Two equal rooms joined by two doors

The hard box 0 < x < 20, 0 < y < 10 has a thin hard wall at x = 10, open for 0 < y < 3 and 6 < y < 9. Bound the lowest levels of the continuum −∇².

Bounds, including those on the lowest level's shift, are rounded outwards (lower ones down, upper ones up). Gaps and the shift come from the printed numbers.

Without the wall, the first levels are π²/80 = 0.1234 and π²/50 = 0.19739. With the doors shut, the first is π²/50 = 0.19739. At energy E, the mode sin qy with q = mπ/10 has κ = √(q² − E), and with unit value at the wall and zero at both ends, its slope drops there by D = 2κ coth 10κ.

Weinstein's method lowers the levels by relaxing ψ = 0 on the wall to the single condition ∫gψ dy = 0. Take g = 8 on (3, 3.25), 4 on (3.25, 5.75), 12 on (5.75, 6), 6 on (9, 9.25) and 1 on (9.25, 10), so that G = ∫g sin qy dy = [8 cos(3q) − 4 cos(13q/4) + 8 cos(23q/4) − 12 cos(6q) + 6 cos(9q) − 5 cos(37q/4) − cos(10q)]/q. At E = 0.186:

m | κ | D | G | G²/D ≤
1 | 0.2954724i | −3.1255 | 14.6691 | −68.84
2 | 0.45693 | 0.9141 | 2.106 | 4.86
3 | 0.8380 | 1.676 | −7.277 | 31.60
4 | 1.1803 | 2.361 | −4.147 | 7.29
5 | 1.5104 | 3.021 | 3.814 | 4.82
6 | 1.835 | 3.670 | −3.2227 | 2.83
7 | 2.1564 | 4.313 | 3.371 | 2.64
8 | 2.476 | 4.952 | 2.640 | 1.41
9 | 2.7943 | 5.589 | 0.059 | 0.01
10 | 3.112 | 6.224 | −4.768 | 3.66

The later terms add at most 8.83, for a total of at most −0.89. A negative total means that the constraint removes the one level below E, so λ₁ ≥ 0.186. From above, let ψ solve −∇²ψ = Eψ in each room. Across the doors it is piecewise linear, with 0 at the ends and 3 at 1.5, 4 at 2.5, 5 at 6.5, 6 at 7.5 and 4 at 8.5. Its transform is F = [sin(3q/2) + 9 sin(5q/2) − 8 sin(3q) − 10 sin(6q) + 9 sin(13q/2) + 3 sin(15q/2) + 6 sin(17q/2) − 8 sin(9q)]/q². At E = 0.188:

m | κ | D | F | F²D ≤
1 | 0.298838i | −3.870 | 12.437 | −598.6
2 | 0.45474 | 0.9097 | −5.964 | 32.4
3 | 0.8368 | 1.6736 | 12.2990 | 253.2
4 | 1.1795 | 2.359 | 4.182 | 41.3
5 | 1.510 | 3.020 | −4.012 | 48.7
6 | 1.8344 | 3.669 | 3.2353 | 38.5
7 | 2.156 | 4.312 | −3.208 | 44.4
8 | 2.4756 | 4.951 | −1.763 | 15.4
9 | 2.794 | 5.588 | −0.159 | 0.2
10 | 3.1115 | 6.223 | 2.026 | 25.6

The later terms add at most 75.2, for a total of at most −23.7. This has the sign of ∫|∇ψ|² − Eψ², so λ₁ ≤ 0.188. With several functions of each kind the sums become matrices, whose negative eigenvalues count the levels. The first row below starts afresh, with a constant g on each piece of wall and a single hat function in each door, and later rows subdivide these, most finely near the wall's tips. Levels that the first row already fixes to within 0.05% are left out.

functions g, ψ | λ₁ | λ₃ | λ₄ | λ₁'s gap/shift | time
2, 2 | 0.1843 to 0.1900 | 0.414 to 0.456 | 0.454 to 0.479 | 53% | 0.2 s
9, 8 | 0.18618 to 0.18713 | 0.4380 to 0.4426 | 0.4697 to 0.4719 | 8.8% | 0.2 s
18, 18 | 0.18649 to 0.18674 | 0.4395 to 0.4408 | 0.4703 to 0.4710 | 2.3% | 0.3 s
37, 38 | 0.186594 to 0.186615 | 0.4400 to 0.4402 | 0.4706 to 0.4707 | 0.19% | 0.6 s

The shift of λ₁ from the shut room is 0.01077 to 0.01080, and the table divides by the first. This shift is also the splitting from the lowest odd state, since that ignores the doors.